Is there a gap in a qubit chain with the move 001 ↔ 101?

Each site of an infinite chain has the states |0⟩, |1⟩, and H = Σhᵢ, where hᵢ acts on 3 consecutive sites as P₁, the projector on
P₁: 3|001⟩ + 2|101⟩
Bound Δ, the infimum of the positive spectrum over all finite defects and domain walls between zero-energy states.

All bounds are rounded outwards (lower ones down, upper ones up). The percentage width comes from the printed bounds, as does the percentage after “at least”, which is rounded down.

Up to period 3, the repeating patterns on which no term acts are 0 and 1.

Upper bounds. H maps a finite defect in such patterns only to other shapes and positions of it, and any positive level among these is at least Δ. A search of hundreds of defects for low levels gave these examples:
- …111 0 111… and …111 00 111… form a closed class, which stays in place. On it 13H = [[4,6], [6,9]]. Here there is 1 zero mode, and the next level is 1.
- …111 000 111…, …111 010 111…, …111 0010 111… and …111 0000 111… form a closed class, which stays in place. On it 13H = [[9,6,0,0], [6,8,6,0], [0,6,13,6], [0,0,6,9]]. Here there is 1 zero mode, and the next level is (13 − 2√13)/13 ≤ 0.4453.
- …111 000000000 111… belongs to a closed class of 32 shapes, which stays in place. Here there is 1 zero mode, and the next level is at most 0.1984.
- …000 111… reaches more than 1000 shapes. Keeping 3, 10, 40, 200, 1000 of them, always adding the narrowest neighbour (widths up to 4, 8, 12, 16, 20), and minimizing ⟨H²⟩/⟨H⟩, which ignores zero modes, gives Δ ≤ 0.371, 0.236, 0.185, 0.160, 0.149.

On 4 sites, h₁+h₂ splits the strings on which it acts into connected classes:
0001 0101 (and 3 more with this spectrum): [[9,6], [6,4]]/13, eigenvalues 0, 1

On 5 sites, h₁+h₂+h₃ has these classes:
00001 00101 10001 10101: [[9,6,0,0], [6,13,0,6], [0,0,9,6], [0,6,6,8]]/13, characteristic polynomial x(x − 1)(13x² − 26x + 9), eigenvalues 0, (13 − 2√13)/13, 1, (13 + 2√13)/13
00010 01010 (and 8 more with this spectrum): [[9,6], [6,4]]/13, eigenvalues 0, 1

A short certificate, checked exactly, is M = 0.2{h₁,h₂} + 0.2{h₂,h₃} + 0.2{h₃,h₄} + 0.4{h₄,h₅} + 0.5{h₁,h₃} + 0.5{h₃,h₅} + 0.5{h₁,h₄} + 0.5{h₂,h₅} + {h₁,h₅} + 0.23h₁ + 0.001h₂ + 0.5h₃ + 0.001h₄ + 0.233h₅ ≥ 0, with h² = h. The anticommutators have total weight 1 at each distance up to 4, as in H², and farther terms commute and have products ≥ 0. So the translates of M add up to at most H² − 0.035H, and Δ ≥ 0.035.

Lower bounds. Let εₘ be the least nonzero level of m consecutive terms with open ends. Terms more than 2 apart commute, so their products are ≥ 0, and ‖h‖ ≤ 1. Squaring the block and adding its translates, as Knabe did, then gives Δ ≥ (mεₘ − 2²)/(m − 2), which no length below makes positive. More flexibly, a semidefinite program makes Σᵢⱼhᵢhⱼ/(m − |i − j|) − γΣhᵢ/m + Y⊗1 − 1⊗Y ≥ 0 on the block, where Y acts on the excited states of m − 1 terms, within each class of strings that they connect. Over all translates Y cancels and only distant products are missing, so H² ≥ γH and Δ ≥ γ.
m | largest matrix | εₘ ≥ | in the class of | unknowns in Y | γ | seconds
3 | 4 | 0.4452 | 00001 | 4 | fails (≈ −0.11) | 0.02
4 | 4 | 0.4452 | 000001 | 15 | fails (≈ −0.11) | 0.02
5 | 8 | 0.2895 | 0000001 | 46 | 0.0946 | 0.2
6 | 8 | 0.2895 | 00000001 | 137 | 0.0946 | 0.5
7 | 16 | 0.2294 | 000000001 | 384 | 0.116 | 0.8
8 | 16 | 0.2294 | 0000000001 | 1059 | 0.116 | 1
9 | 32 | 0.1983 | 00000000001 | 2850 | 0.122 | 8

What mattered at m = 8. Each version of that inequality is limited by a worst block state (uncertified), whose products at distance 0, 1, … add up to about the best γ, in units of its energy. With Y = 0 it has 7, 7, 18, 18, 18, 18, 7, 7% of its energy on successive terms (averaged over degenerate states), whereas Y forces equal shares.
version | products by distance | γ
Y = 0 | 1.000, ≈0, −1.056, ≈0, 0.050, ≈0, 0.002, ≈0 | none
no products beyond distance 2 | 1.000, ≈0, −1.007 | none
full | 1.000, ≈0, −0.940, ≈0, 0.052, ≈0, 0.005, ≈0 | 0.116

So 0.122 ≤ Δ ≤ 0.149, a width of 18% of the upper bound. The level ε₉ exceeds Δ by at least 33%.